Three-photon Rabi model with a Kerr term: fifth level of a sector

A doublet (σz = ±1, σ₊ = σ₋† = |↑⟩⟨↓|) couples to an untruncated oscillator a. In units of a's quantum,
H = a†a + 0.5σz + 0.1a†²a² + 0.2(a³ + a†³)(σ₊ + σ₋).
Enclose the fifth-lowest eigenvalue E among the states that H connects to |0,↓⟩ (no quanta).

Bounds are rounded outwards (lower ones down, upper ones up). Gaps come from the printed numbers.

a³σ₊ annihilates |0,↓⟩, and a†³σ₊ and a†³σ₋ alternately generate |0,↓⟩, |3,↑⟩, |6,↓⟩, |9,↑⟩, |12,↓⟩, …. In this chain d(n) = ⟨n|H|n⟩ and β(n) = ⟨n−1|H|n⟩², counting sites from 0.
|6j,↓⟩: d(2j) = 6j − 0.5 + 0.1(6j)(6j−1) = 3.6j² + 5.4j − 0.5, β(2j) = 0.04(6j)(6j−1)(6j−2).
|6j+3,↑⟩: d(2j+1) = (6j+3) + 0.5 + 0.1(6j+3)(6j+2) = 3.6j² + 9j + 4.1, β(2j+1) = 0.04(6j+3)(6j+2)(6j+1).
Thus d = −0.5, 4.1, 8.5, 16.7, 24.7, 36.5, 48.1, 63.5, … and β = 0, 0.24, 4.8, 20.16, 52.8, 109.2, 195.84, 319.2, ….

For any weight q > 0, a link can lower the energy by at most qψ(n)² + (β/q)ψ(n−1)², by a completed square. So H ≥ diag R, with R(n) = d(n) − q(n) − β(n+1)/q(n+1) and q(0) = 0. For the tail, q(2j) = 0.064(6j)(6j−1) and q(2j+1) = 0.064(6j+3)(6j+2) give
R(2j) = 3.6j² + 5.4j − 0.5 − 0.064(6j)(6j−1) − 0.625(6j+1) = 1.296j² + 2.034j − 1.125,
R(2j+1) = 3.6j² + 9j + 4.1 − 0.064(6j+3)(6j+2) − 0.625(6j+4) = 1.296j² + 3.33j + 1.216.
Beyond site 12, R(n) ≥ R(13) = 67.852 ≥ x = 20.859, so there the pivots of H − x, eliminated inwards by p(n) = d(n) − x − β(n+1)/p(n+1), are at least q(n). From q(13) = 94.848, rounding down:
p(12): 140.641 − 2193.36/94.848 → 117.516
p(11): 118.241 − 1713.6/117.516 → 103.659
p(10): 95.641 − 1309.44/103.659 → 83.008
p(9): 76.841 − 974.4/83.008 → 65.102
p(8): 57.841 − 702/65.102 → 47.057
p(7): 42.641 − 485.76/47.057 → 32.318
p(6): 27.241 − 319.2/32.318 → 17.364
p(5): 15.641 − 195.84/17.364 → 4.362
p(4): 3.841 − 109.2/4.362 → −21.194
p(3): −4.159 + 52.8/21.194 → −1.668
p(2): −12.359 + 20.16/1.668 → −0.273
p(1): −16.759 + 4.8/0.273 → 0.823
p(0): −21.359 − 0.24/0.823 → −21.651
With four negative pivots, Sylvester's law of inertia allows at most four levels below x, so E ≥ 20.859.

Cutting the chain after site 12 can only raise each level (Ritz). At x = 20.861, rounding up:
p(12): 140.639 → 140.639
p(11): 118.239 − 1713.6/140.639 → 106.055
p(10): 95.639 − 1309.44/106.055 → 83.293
p(9): 76.839 − 974.4/83.293 → 65.141
p(8): 57.839 − 702/65.141 → 47.063
p(7): 42.639 − 485.76/47.063 → 32.318
p(6): 27.239 − 319.2/32.318 → 17.363
p(5): 15.639 − 195.84/17.363 → 4.36
p(4): 3.839 − 109.2/4.36 → −21.206
p(3): −4.161 + 52.8/21.206 → −1.671
p(2): −12.361 + 20.16/1.671 → −0.296
p(1): −16.761 + 4.8/0.296 → −0.544
p(0): −21.361 + 0.24/0.544 → −20.919
Five are negative, so E < 20.861.

Likewise, with more digits and enough sites to converge, for levels 1 to 6:
level | uncoupled | lower | upper
1 | −0.5 | −0.5595 | −0.5594
2 | 4.1 | 2.8920 | 2.8921
3 | 8.5 | 6.8452 | 6.8453
4 | 16.7 | 12.6836 | 12.6837
5 | 24.7 | 20.8601 | 20.8602
6 | 36.5 | 30.0778 | 30.0779
Levels 1 and 2 stay at least 3.45 apart.

Levels 4 to 6 have the mean spacing D ≈ 8.70. Each row is a separate certificate, whose pivots keep more digits than the worked ones.
last site kept | lower (pivots) | upper (chain cut there) | gap/D | time
4 | 13.0 (tail) | 29.3 | 1.9 | 7 ms
5 | 16.64 (tail) | 24.25 | 0.87 | 5 ms
7 | 20.64 | 21.26 | 0.071 | 9 ms
10 | 20.8580 | 20.8630 | 5.7e-4 | 8 ms
12 | 20.860072 | 20.860150 | 9.0e-6 | 5 ms
15 | 20.860104773 | 20.860104841 | 7.8e-9 | 7 ms
(tail): set by the least R further out.

The uncertified eigenvector's largest weights are 39% on |9,↑⟩, 27% on |15,↑⟩ and 17% on |18,↓⟩, with ⟨a†a⟩ ≈ 13.0 and ⟨σz⟩ ≈ 0.430.